Heat-bath dynamics of binary sequences without 1001

Each site of an infinite chain holds 0 or 1. There may be no string 1001. A configuration's weight has a factor 1/2 for each 1. At rate 1 each site is redrawn given all the others. Bound the generator's gap Δ in equilibrium.

All bounds are rounded outwards (lower ones down, upper ones up). The percentage width comes from the printed bounds, as does the percentage after “at least”, which is rounded down.

Minus the generator is H = Σhᵢ, with projectors hᵢ = 1 − (conditional average over site i). In each context, with a dot for that site, the odds of 0:1 are
2:1 in 000·000 000·010 000·011 000·100 000·101 000·110 000·111 001·000 001·100 001·101 001·110 001·111 010·000 010·010 010·011 011·000 and 17 more
Elsewhere its value is forced.
The moves connect all fillings of 3 or more sites, so only constants are invariant.

H² is H plus anticommutators, and only nearby ones can be negative. They obey {hᵢ,hⱼ} ≥ −c(hᵢ + hⱼ), with c the largest canonical correlation below 1 between the two sites, given the rest. The leading cases at each distance, one for each nonzero value:
context | joint weights | c²
000··010 | [[4,2], [0,1]] | 4²/(6·1·4·3) = 2/9
001··100 | [[0,2], [2,1]] | 4²/(2·3·2·3) = 4/9
000·0·100 | [[4,2], [0,1]] | 4²/(6·1·4·3) = 2/9
000·00·000 | [[2,1], [1,0]] | 1²/(3·1·3·1) = 1/9
So c ≤ 2/3, 0.472 and 1/3 at distances 1, 2 and 3: H² ≥ (1 − 2Σc)H has coefficient −1.944 and fails.

The transfer matrix on 000, 001, 010, 011, 100, 101, 110, 111 is [[2,1,0,0,0,0,0,0], [0,0,2,1,0,0,0,0], [0,0,0,0,2,1,0,0], [0,0,0,0,0,0,2,1], [2,0,0,0,0,0,0,0], [0,0,2,1,0,0,0,0], [0,0,0,0,2,1,0,0], [0,0,0,0,0,0,2,1]]/2. From x⁴(2x⁴ − 3x³ + x − 1) = 0 its top eigenvalue is 1.427, with left vector (1, 0.3505, 0.3952, 0.1976, 0.4265, 0.2133, 0.2133, 0.1066) and right (1, 0.8531, 0.7904, 0.8531, 0.7010, 0.8531, 0.7904, 0.8531). Unrounded, these give P(0000) = 0.278, P(0001) = 0.119, P(0010) = 0.077, P(0011) = 0.042, P(0100) = 0.077, P(0101) = 0.047, P(0110) = 0.043, P(0111) = 0.023, P(1000) = 0.119, P(1010) = 0.047, P(1011) = 0.025, P(1100) = 0.042, P(1101) = 0.025, P(1110) = 0.023, P(1111) = 0.013.

Upper bounds. A test function Σₓe^(ikx)uₓ gives Δ ≤ f/S, its Dirichlet form over its variance, per site. Below, [w] is 1 where the string w occurs and 0 elsewhere. For u = [0] at k = π, f sums probability × rate × |change|² over one direction of each move that contributes: 0(1→0)0 0.1239 × 2/3 × 1; 00(1→0)1 0.04158 × 2/3 × 1; 1(1→0)00 0.04158 × 2/3 × 1; 1(1→0)1 0.03609 × 2/3 × 1. S is the Fourier sum of the covariances at all distances, and both come from unrounded values. The best few distinct bounds from each length of string, with k the best multiple of π/2 or π/3 for each u:
u | mean | covariance at distance 0, 1, … | k | S | f | Δ ≤
[0] | 0.706 | 0.207, 0.0167, 0.0220 | π | 0.2746 | 0.1621 | 0.591
[00] | 0.515 | 0.250, 0.131, 0.0125 | π/3 | 0.4317 | 0.3033 | 0.703
[01] | 0.191 | 0.154, −0.0364, 0.0105 | π | 0.308 | 0.218 | 0.708
[000] | 0.397 | 0.239, 0.121, 0.0375 | π/3 | 0.375 | 0.312 | 0.832
[010] | 0.124 | 0.109, −0.0154, 0.0151 | π | 0.2265 | 0.1702 | 0.752
[0010] | 0.0771 | 0.0711, −0.00594, −0.00594, −0.00594 | π | 0.0913 | 0.0853 | 0.935
Optimizing u on 4, 5, 6, 7, 9 sites (7, 13, 24, 45, 157 parameters, 0.1 s) gives Δ ≤ 0.502, 0.487, 0.468, 0.459, 0.456 at k = 0.

Lower bounds. Let εₘ be the least nonzero level of m consecutive terms with the worst fixed boundary. Terms more than 3 apart commute, so their products are ≥ 0, and ‖h‖ ≤ 1. Squaring the block and adding its translates, as Knabe did, then gives Δ ≥ (mεₘ − 3²)/(m − 3), which no length below makes positive. A semidefinite program also finds a γ for which H² − γH splits into positive m-term pieces and positive distant products, so Δ ≥ γ.
m | largest matrix | εₘ ≥ | that boundary | unknowns in the program | γ | seconds
4 | 15 | 0.1762 | 001…010 | 769 | 0.291 | 0.4
5 | 28 | 0.1831 | 010…010 | 2951 | 0.380 | 5
6 | 52 | 0.2529 | 001…010 | – | not run | 0.03
7 | 97 | 0.2998 | 001…100 | – | not run | 0.05
8 | 181 | 0.3015 | 010…010 | – | not run | 0.3

So 0.380 ≤ Δ ≤ 0.456, a width of 17% of the upper bound. The level ε₈ ≤ 0.3016, with 9, 19, 11, 11, 11, 11, 19, 9% of its energy on successive terms (averaged over its degenerate states), lies at least 20% below Δ: the ends put it inside the bulk gap.